Quantum bond vibrations in a C₁₈H₁₂ skeleton with one four-membered ring, one six-membered ring and two seven-membered rings

In a Su–Schrieffer–Heeger model without Coulomb terms, 18 π electrons in all, each of spin ½, move on 18 carbon atoms, bonded along 1–2–3–4–5–6–7–8–5, 1–6, 3–13–12–11–10–9–4, 9–18–17–16–15–14–10. The one-electron matrix h has −t on each of the 21 bonds, and each t is the coordinate of its own untruncated oscillator, with the potential (t − 1)²/κ and the quantum ω. In units of an unstrained bond's hopping, κ = 1 and ω = 0.2. Enclose the ground energy E, counted from the free oscillators' zero-point energy.

Bounds are rounded outwards (lower ones down, upper ones up), and both terms of a bond's energy are rounded so as to lower it. The tables' gaps come from the printed numbers.

At t = 1, det(x + h) = x¹⁸ − 21x¹⁶ + 178x¹⁴ − 788x¹² − 4x¹¹ + 1966x¹⁰ + 44x⁹ − 2774x⁸ − 164x⁷ + 2091x⁶ + 246x⁵ − 714x⁴ − 134x³ + 63x² + 10x − 1. The occupied Hückel levels are −2.518, −2.152, −1.804, −1.522, −1.448, −1.140, −1.027, −0.306, −0.073, which before rounding give −23.981. A Lewis structure that doubles 1–2, 3–13, 4–9, 5–8, 6–7, 10–14, 11–12, 15–16, 17–18, at t = 2, gives E ≤ −9·3 = −27.

At any geometry the electrons' energy is at least −tr|X|, with X = h − μ, and tr|X| ≤ tr(A + XA⁻¹X)/2 for every matrix A > 0. That is quadratic in the t's, so H lies above a set of softened harmonic oscillators. For μ = 0 and a diagonal A, each atom adds −A/2. A bond gains −ct², with c the mean of 1/A on its two atoms, and its ground energy is −c/(1 − κc) + (ω/2)(√(1 − κc) − 1).
A = 2.5, as in McClelland's bound, gives E ≥ −18·1.25 − 21(0.6667 + 0.0226) = −36.9753. Better, take A = 2.4 on the twelve atoms with two bonds and 2.8 on the six atoms with three bonds:
eight bonds of type 2–2: c = 5/12, 1 − κc = 7/12, energy −0.7143 − 0.0237
eight bonds of type 2–3: c = 65/168, 1 − κc = 103/168, energy −0.6311 − 0.0217
five bonds of type 3–3: c = 5/14, 1 − κc = 9/14, energy −0.5556 − 0.0199
So E ≥ −(12·2.4 + 6·2.8)/2 − 8·0.738 − 8·0.6528 − 5·0.5755 = −36.8039.

From above, relaxing the bonds to t = 1 + κp, with p the bond order, moves the levels to −3.85, −3.34, −2.84, −2.42, −2.32, −1.88, −1.66, −0.91, −0.34, at an elastic cost of 7.738. From the unrounded levels, that determinant gives E ≤ −31.401, and mixing in states with one phonon and one electron–hole pair gives E ≤ −31.569 (50 ms). The unrounded levels' HOMO–LUMO gap goes from 0.326 to 1.118. The tables give upper minus lower bound relative to the upper bound's gain over Hückel, here 7.588. The choice A = |X|, with μ at the Fermi level, makes the inequality exact at one geometry. At the relaxed one its diagonal is 2.19, 2.10, 2.43, 2.40, 2.25, 2.29, 2.01, 2.02, 2.35, 2.39, 2.02, 2.17, 2.05, 2.08, 2.14, 2.09, 2.13, 2.04. The first two rows are worked above, and the last bound is a separate certificate with a full matrix A.
A | E ≥ | gap
a number | −36.9753 | 71%
by number of bonds | −36.8039 | 69%
|X| with every t ≈ 1.56 | no bound: the oscillators are unstable | undefined
|X| at the relaxed geometry | no bound: the oscillators are unstable | undefined
optimized (70 ms) | −32.313 | 9.8%

The optimized A leaves frequencies of 0.24 to 0.82 times ω. Against the determinant it loses 0.912, 6.6% of that in the potential's minimum and 93.4% in zero-point energy, while the phonon admixture gains 0.168. Uncertified:
bonds | Hückel p | relaxed t | mean t in the lower bound
1–2 | 0.61 | 1.56 | 1.61
1–6 | 0.69 | 1.75 | 1.68
2–3 | 0.62 | 1.71 | 1.62
3–4 | 0.43 | 1.48 | 1.45
3–13, 10–14 | 0.53 | 1.38 | 1.47
4–5 | 0.68 | 1.73 | 1.67
4–9 | 0.44 | 1.33 | 1.39
5–6 | 0.43 | 1.52 | 1.47
5–8 | 0.35 | 1.17 | 1.24
6–7 | 0.35 | 1.16 | 1.24
7–8 | 0.76 | 1.94 | 1.85
9–10 | 0.47 | 1.38 | 1.43
9–18 | 0.63 | 1.79 | 1.65
10–11 | 0.59 | 1.76 | 1.62
11–12 | 0.63 | 1.44 | 1.56
12–13 | 0.68 | 1.83 | 1.71
14–15 | 0.70 | 1.84 | 1.73
15–16 | 0.59 | 1.41 | 1.52
16–17 | 0.68 | 1.82 | 1.70
17–18 | 0.61 | 1.44 | 1.55

one change | range of relaxed t | E ≥, relaxed A | E ≥, optimized A | E ≤ | gap
ω = 0.03 | as above | unstable | −31.548 | −31.429 | 1.6%
ω = 0.3 | as above | unstable | −32.726 | −31.642 | 14%
ω = 0.5 | as above | unstable | −33.497 | −31.769 | 22%
ω = 1 | as above | unstable | −35.218 | −32.024 | 40%
κ = 0.1 | 1.03 to 1.08 | −24.851 | −24.844 | −24.727 | 16%
κ = 0.2 | 1.06 to 1.16 | −25.713 | −25.693 | −25.473 | 15%
κ = 0.3 | 1.08 to 1.25 | −26.568 | −26.532 | −26.221 | 14%
κ = 1.2 | 1.17 to 2.14 | unstable | −33.961 | −33.142 | 8.9%
κ = 1.5 | 1.19 to 2.44 | unstable | −36.443 | −35.534 | 7.9%